Heat-bath dynamics of sequences of 4 letters with forbidden neighbours

Each site of an infinite chain holds one of a, b, c, d. There may be no string bc, bd, cb, cd, da or dd. All allowed configurations have equal weight. At rate 1 each site is redrawn given all the others. Bound the generator's gap Δ in equilibrium.

All bounds are rounded outwards (lower ones down, upper ones up). The percentage width comes from the printed bounds.

Minus the generator is H = Σhᵢ, with projectors hᵢ = 1 − (conditional average over site i). In each context, with a dot for that site, the odds of a:b:c:d are
1:1:1:0 in a·a
1:1:0:1 in a·b
1:0:1:1 in a·c
1:1:0:0 in b·a b·b
1:0:1:0 in c·a c·c
0:1:1:0 in d·a
Elsewhere its value is forced.
The moves connect all fillings of 3 or more sites, so only constants are invariant.

On 2 free sites (in parentheses) between fixed ones, the slowest blocks of H are
a(aa,ab,ad,ba,bb,ca,db)b (and 1 more with this spectrum): [[8,−2,−2,−2,0,−2,0], [−2,8,−2,0,−2,0,−2], [−2,−2,4,0,0,0,0], [−2,0,0,7,−3,−2,0], [0,−2,0,−3,7,0,−2], [−2,0,0,−2,0,4,0], [0,−2,0,0,−2,0,4]]/6, characteristic polynomial x(x − 1)(x − 2)(3x² − 6x + 2)(9x² − 18x + 7), eigenvalues 0, (3 − √3)/3, (3 − √2)/3, 1, (3 + √2)/3, …
b(aa,ac,ad,ba)c (and 1 more with this spectrum): [[7,−2,−2,−3], [−2,4,−2,0], [−2,−2,4,0], [−3,0,0,3]]/6, characteristic polynomial x(x − 1)(3x² − 6x + 2), eigenvalues 0, (3 − √3)/3, 1, (3 + √3)/3
d(ba,bb,ca,cc)a: [[2,−1,−1,0], [−1,1,0,0], [−1,0,2,−1], [0,0,−1,1]]/2, characteristic polynomial x(x − 1)(2x² − 4x + 1), eigenvalues 0, (2 − √2)/2, 1, (2 + √2)/2
d(ba,bb,ca)b (and 1 more with this spectrum): [[2,−1,−1], [−1,1,0], [−1,0,1]]/2, eigenvalues 0, 1/2, 3/2

A short certificate, checked exactly, is M = 0.5{h₁,h₂} + 0.5{h₂,h₃} + {h₁,h₃} + ΣᵢΣ_P aᵢ(P) Pᵢ ≥ 0, where h = ΣP, with one projector P for each context:
context | a₁, a₂, a₃ | 1 − Σa
a·a | 0.18, 0.45, 0.21 | 0.16
a·b, a·c | 0.2, 0.4, 0.24 | 0.16
b·a, c·a | 0.22, 0.45, 0.17 | 0.16
b·b, c·c | 0.13, 0.48, 0.23 | 0.16
d·a | 0.28, 0.4, 0.16 | 0.16
The anticommutators have total weight 1 at each distance up to 2, as in H², and farther terms commute and have products ≥ 0. So the translates of M add up to at most H² − 0.16H, and Δ ≥ 0.16.

The transfer matrix on a, b, c, d is [[1,1,1,1], [1,1,0,0], [1,0,1,0], [0,1,1,0]]. From (x − 1)(x³ − 2x² − x − 2) = 0 its top eigenvalue is 2.659, with left vector (1, 0.8295, 0.8295, 0.3761) and right (1, 0.6028, 0.6028, 0.4534). Unrounded, these give P(aa) = 0.173, P(ab) = 0.104, P(ac) = 0.104, P(ad) = 0.079, P(ba) = 0.144, P(bb) = 0.087, P(ca) = 0.144, P(cc) = 0.087, P(db) = 0.039, P(dc) = 0.039.

Upper bounds. A test function Σₓe^(ikx)uₓ gives Δ ≤ f/S, its Dirichlet form over its variance, per site. Below, [w] is 1 where the string w occurs and 0 elsewhere. For u = [b] − [c] at k = 0, f sums probability × rate × |change|² over one direction of each move that contributes: (d→b)b 0.0392802 × 1/3 × 1; (d→c)c 0.0392802 × 1/3 × 1; a(b→a) 0.104445 × 1/3 × 1; a(c→a) 0.104445 × 1/3 × 1; a(c→b)a 0.0651645 × 1/3 × 4; b(b→a) 0.0866351 × 1/2 × 1; c(c→a) 0.0866351 × 1/2 × 1; d(c→b)a 0.0245074 × 1/2 × 4. S is the Fourier sum of the covariances at all distances, and both come from unrounded values. The best few distinct bounds from each length of string, with k the best multiple of π/2 or π/3 for each u:
u | mean | covariance at distance 0, 1, … | k | S | f | Δ ≤
[a] | 0.461 | 0.248, −0.0390, −0.0168 | 2π/3 | 0.322 | 0.182 | 0.566
[b] | 0.230 | 0.177, 0.0336, 0.0121 | 0 | 0.292 | 0.125 | 0.429
[b] − [c] | 0 | 0.461, 0.173, 0.0652 | 0 | 1.016 | 0.3184 | 0.314
[b] − [d] | 0.152 | 0.286, 0.0243, 0.00284 | 0 | 0.36985 | 0.20376 | 0.551
[ad] | 0.0786 | 0.0724, −0.00617, −0.00617 | 2π/3 | 0.0894 | 0.0524 | 0.587
[bb] | 0.0866 | 0.0791, 0.0251, 0.00475 | 0 | 0.1455 | 0.1184 | 0.814
Optimizing u on 2, 3, 4, 5 sites (6, 16, 44, 116 parameters, 0.05 s) gives Δ ≤ 0.310, 0.2902, 0.28853, 0.28837 at k = 0.

Lower bounds. Let εₘ be the least nonzero level of m consecutive terms with the worst fixed boundary. Terms more than 1 apart commute, so their products are ≥ 0, and ‖h‖ ≤ 1. Squaring the block and adding its translates, as Knabe did, then gives Δ ≥ (mεₘ − 1)/(m − 1). Gosset and Mozgunov's weights j(m + 1 − j) on the terms give (28/27)(ε₆ − 3/28) at m = 6. More flexibly, a semidefinite program makes Σᵢⱼhᵢhⱼ/(m − |i − j|) − γΣhᵢ/m + Y⊗1 − 1⊗Y ≥ 0 on the block, where Y acts on the excited states of m − 1 terms, within each class of strings that they connect. Over all translates Y cancels and only distant products are missing, so H² ≥ γH and Δ ≥ γ.
m | largest matrix | εₘ ≥ | that boundary | Knabe | Gosset–Mozgunov | unknowns in Y | γ | seconds
2 | 9 | 0.2928 | d…a | none | none | 14 | fails (≈ −0.028) | 0.02
3 | 23 | 0.2928 | d…d | none | none | 148 | 0.239 | 0.08
4 | 61 | 0.2926 | d…b | 0.0568 | 0.110 | 1198 | 0.2818 | 0.6
5 | 163 | 0.2846 | d…a | 0.105 | 0.155 | 8876 | 0.28757 | 105
6 | 433 | 0.2837 | d…a | 0.140 | 0.183 | – | not run | 0.4

What mattered at m = 4. Each version of that inequality is limited by a worst block state (uncertified), whose products at distance 0, 1, … add up to about the best γ, in units of its energy. With Y = 0 it has 36, 52, 12, ≈0% of its energy on successive terms, whereas Y forces equal shares.
version | % of its energy in the leading contexts | products by distance | γ
Y = 0 | d·a: 36.1, b·a: 14.3, c·a: 14.3, a·a: 12.2, the rest: 23.1 | 1.0000, −0.9492, 0.0247, ≈0 | 0.0755
no products beyond distance 1 | a·a: 25, a·b: 14, a·c: 14, d·a: 13, the rest: 34 | 1.000, −0.865 | 0.135
full | a·a: 34, d·a: 18, b·a: 10, c·a: 10, the rest: 28 | 1.000, −0.778, 0.056, 0.003 | 0.2818

So 0.28757 ≤ Δ ≤ 0.28837, a width of 0.28% of the upper bound.